Three Coulomb attractions of strengths 2, 2 and 3 between masses 3, 3 and 4

In the 3D continuum (ħ = 1), three particles with masses 3, 3 and 4 have
H = p₁²/6 + p₂²/6 + p₃²/8 − 2/r₁₂ − 2/r₁₃ − 3/r₂₃.
E is the bottom of the spectrum at zero total momentum, with no exchange symmetry imposed.

Final and intermediate bounds are rounded outwards (lower ones down, upper ones up), with their coefficients rounded in the safe direction and the minima after the result to the nearest. Gaps come from the printed bounds.

1. Pairs. If the momentum k is conjugate to a separation r, then ak² − g/r is a hydrogen atom, so at least −g²/(4a). A sum of such terms is at least the sum of their minima. If each particle splits its kinetic energy equally among its pairs, they get a = 1/6, 7/48, 7/48, and E ≥ −(4/(1/6) + 4/(7/48) + 9/(7/48))/4 = −198/7 ≥ −28.29.

2. Pairs at zero total momentum. Each of these momenta is conjugate to its pair's separation, and is squared using p₁ + p₂ + p₃ = 0:
k₁₂ = 0.6p₁ − 0.4p₂, k₁₂² = 0.6p₁² + 0.4p₂² − 0.24p₃²
k₁₃ = 2p₁/3 − p₃/3, k₁₃² = 2p₁²/3 − 2p₂²/9 + p₃²/3
k₂₃ = 0.55p₂ − 0.45p₃, k₂₃² = −0.2475p₁² + 0.55p₂² + 0.45p₃²
The kinetic energy is at least 0.18k₁₂² + 0.176k₁₃² + 0.243k₂₃², term by term:
p₁²: 0.6·0.18 + (2/3)·0.176 − 0.2475·0.243 ≤ 1/6
p₂²: 0.4·0.18 − (2/9)·0.176 + 0.55·0.243 ≤ 1/6
p₃²: −0.24·0.18 + (1/3)·0.176 + 0.45·0.243 ≤ 1/8
So E ≥ −(4/0.18 + 4/0.176 + 9/0.243)/4 = −12175/594 ≥ −20.50.

3. Local energy. The positive ψ = exp(−3r₁₂ − 24r₁₃/7 − 36r₂₃/7) cancels every 1/r, and by Barta's inequality E is at least the least value of
Hψ/ψ = −3 − 24/7 − 54/7 − (24/7)·cos θ₁ − (36/7)·cos θ₂ − (216/49)·cos θ₃,
where θᵢ is the triangle's angle at i. With unit vectors eᵢ along the opposite sides, taken round the triangle, Σ wᵢ cos θᵢ = w₁w₂w₃(Σ 1/wᵢ² − |Σ eᵢ/wᵢ|²)/2. Dropping the square leaves ((36/7)·(216/49)/(24/7) + (36/7)·(24/7)/(216/49) + (216/49)·(24/7)/(36/7))/2 = 332/49. So E ≥ −20.92.

4. A trial state. Any state's mean energy bounds E from above. Put r₁₂ = x + y, r₁₃ = x + z, r₂₃ = y + z, with volume r₁₂r₁₃r₂₃ dx dy dz. For the weight exp(−αx − βy − γz), let Π = αβγ. In units of 1/Π³, the overlap (the integral of 1) is 2(α + β + γ)(αβ + αγ + βγ) − 4Π, and the integral of 1/r₁₂ is 2α²β² + (α + β + γ)Π. By parts, ψ = e^(−F) has ⟨p²⟩ = ⟨∇²F⟩/2. Take ψ = exp(−2r₁₂ − 5r₁₃/2 − 7r₂₃/2).
ψ² has (α, β, γ) = (9, 11, 12), Π = 1188 and overlap 2·32·339 − 4·1188 = 16944. 1/r₁₂ gives 2·99² + 38016 = 57618, 1/r₁₃ gives 2·108² + 38016 = 61344 and 1/r₂₃ gives 2·132² + 38016 = 72864.
Then p₁² gives 2·57618 + (5/2)·61344 = 268596, p₂² gives 2·57618 + (7/2)·72864 = 370260 and p₃² gives (5/2)·61344 + (7/2)·72864 = 408384. The kinetic energy is (1/6)·268596 + (1/6)·370260 + (1/8)·408384 = 157524 and the net attraction is 2·57618 + 2·61344 + 3·72864 = 456516.
Multiplying the exponents by λ gives ⟨H⟩ ≤ 9.2968λ² − 26.942λ. At λ ≈ 1.449, E ≤ −26.942²/(4·9.2968) ≤ −19.51.

Result: −20.50 ≤ E ≤ −19.51. Relative to the trial state's total binding, 19.51, the gaps are 45.0% (equal shares), 5.1% (tuned shares) and 7.2% (local energy). A large basis gives −19.54 (uncertified), 0.96 above the lower bound and 0.03 below the upper.

In the trial state at λ = 1.449, ⟨p₁²⟩ ≈ 33.283, ⟨p₂²⟩ ≈ 45.880 and ⟨p₃²⟩ ≈ 50.605. The pair terms of step 2 then average:
12: 0.18·26.177 − 2·4.9273 ≈ −5.14, against the minimum −5.56
13: 0.176·28.861 − 2·5.2460 ≈ −5.41, against the minimum −5.68
23: 0.243·39.769 − 3·6.2311 ≈ −9.03, against the minimum −9.26

Second case. Three particles with masses 3, 3 and 4 have
H = p₁²/6 + p₂²/6 + p₃²/8 − 2/r₁₂ − 3/r₁₃ − 4/r₂₃.

1. Pairs. If each particle splits its kinetic energy equally among its pairs, they get a = 1/6, 7/48, 7/48, and E ≥ −(4/(1/6) + 9/(7/48) + 16/(7/48))/4 = −342/7 ≥ −48.86.

2. Pairs at zero total momentum.
k₁₂ = 0.6p₁ − 0.4p₂, k₁₂² = 0.6p₁² + 0.4p₂² − 0.24p₃²
k₁₃ = 2p₁/3 − p₃/3, k₁₃² = 2p₁²/3 − 2p₂²/9 + p₃²/3
k₂₃ = 0.6p₂ − 0.4p₃, k₂₃² = −0.24p₁² + 0.6p₂² + 0.4p₃²
The kinetic energy is at least 0.158k₁₂² + 0.195k₁₃² + 0.244k₂₃², term by term:
p₁²: 0.6·0.158 + (2/3)·0.195 − 0.24·0.244 ≤ 1/6
p₂²: 0.4·0.158 − (2/9)·0.195 + 0.6·0.244 ≤ 1/6
p₃²: −0.24·0.158 + (1/3)·0.195 + 0.4·0.244 ≤ 1/8
So E ≥ −(4/0.158 + 9/0.195 + 16/0.244)/4 ≥ −34.27.

3. Local energy. The positive ψ = exp(−3r₁₂ − 36r₁₃/7 − 48r₂₃/7) cancels every 1/r, and by Barta's inequality E is at least the least value of
Hψ/ψ = −3 − 54/7 − 96/7 − (36/7)·cos θ₁ − (48/7)·cos θ₂ − (432/49)·cos θ₃,
where θᵢ is the triangle's angle at i. Dropping the square leaves ((432/49)·(48/7)/(36/7) + (432/49)·(36/7)/(48/7) + (48/7)·(36/7)/(432/49))/2 = 548/49. So E ≥ −35.62.

4. A trial state. Take ψ = exp(−r₁₂ − 3r₁₃/2 − 2r₂₃).
ψ² has (α, β, γ) = (5, 6, 7), Π = 210 and overlap 2·18·107 − 4·210 = 3012. 1/r₁₂ gives 2·30² + 3780 = 5580, 1/r₁₃ gives 2·35² + 3780 = 6230 and 1/r₂₃ gives 2·42² + 3780 = 7308.
Then p₁² gives 5580 + (3/2)·6230 = 14925, p₂² gives 5580 + 2·7308 = 20196 and p₃² gives (3/2)·6230 + 2·7308 = 23961. The kinetic energy is (1/6)·14925 + (1/6)·20196 + (1/8)·23961 = 70789/8 and the net attraction is 2·5580 + 3·6230 + 4·7308 = 59082.
Multiplying the exponents by λ gives ⟨H⟩ ≤ 2.9378λ² − 19.615λ. At λ ≈ 3.338, E ≤ −19.615²/(4·2.9378) ≤ −32.74.

Result: −34.27 ≤ E ≤ −32.74. Relative to the trial state's total binding, 32.74, the gaps are 49.2% (equal shares), 4.7% (tuned shares) and 8.8% (local energy). A large basis gives −32.78 (uncertified).

In the trial state at λ = 3.338, ⟨p₁²⟩ ≈ 55.212, ⟨p₂²⟩ ≈ 74.711 and ⟨p₃²⟩ ≈ 88.639. The pair terms of step 2 then average:
12: 0.158·41.738 − 2·6.1839 ≈ −5.77, against the minimum −6.33
13: 0.195·49.752 − 3·6.9043 ≈ −11.01, against the minimum −11.54
23: 0.244·67.031 − 4·8.0990 ≈ −16.04, against the minimum −16.39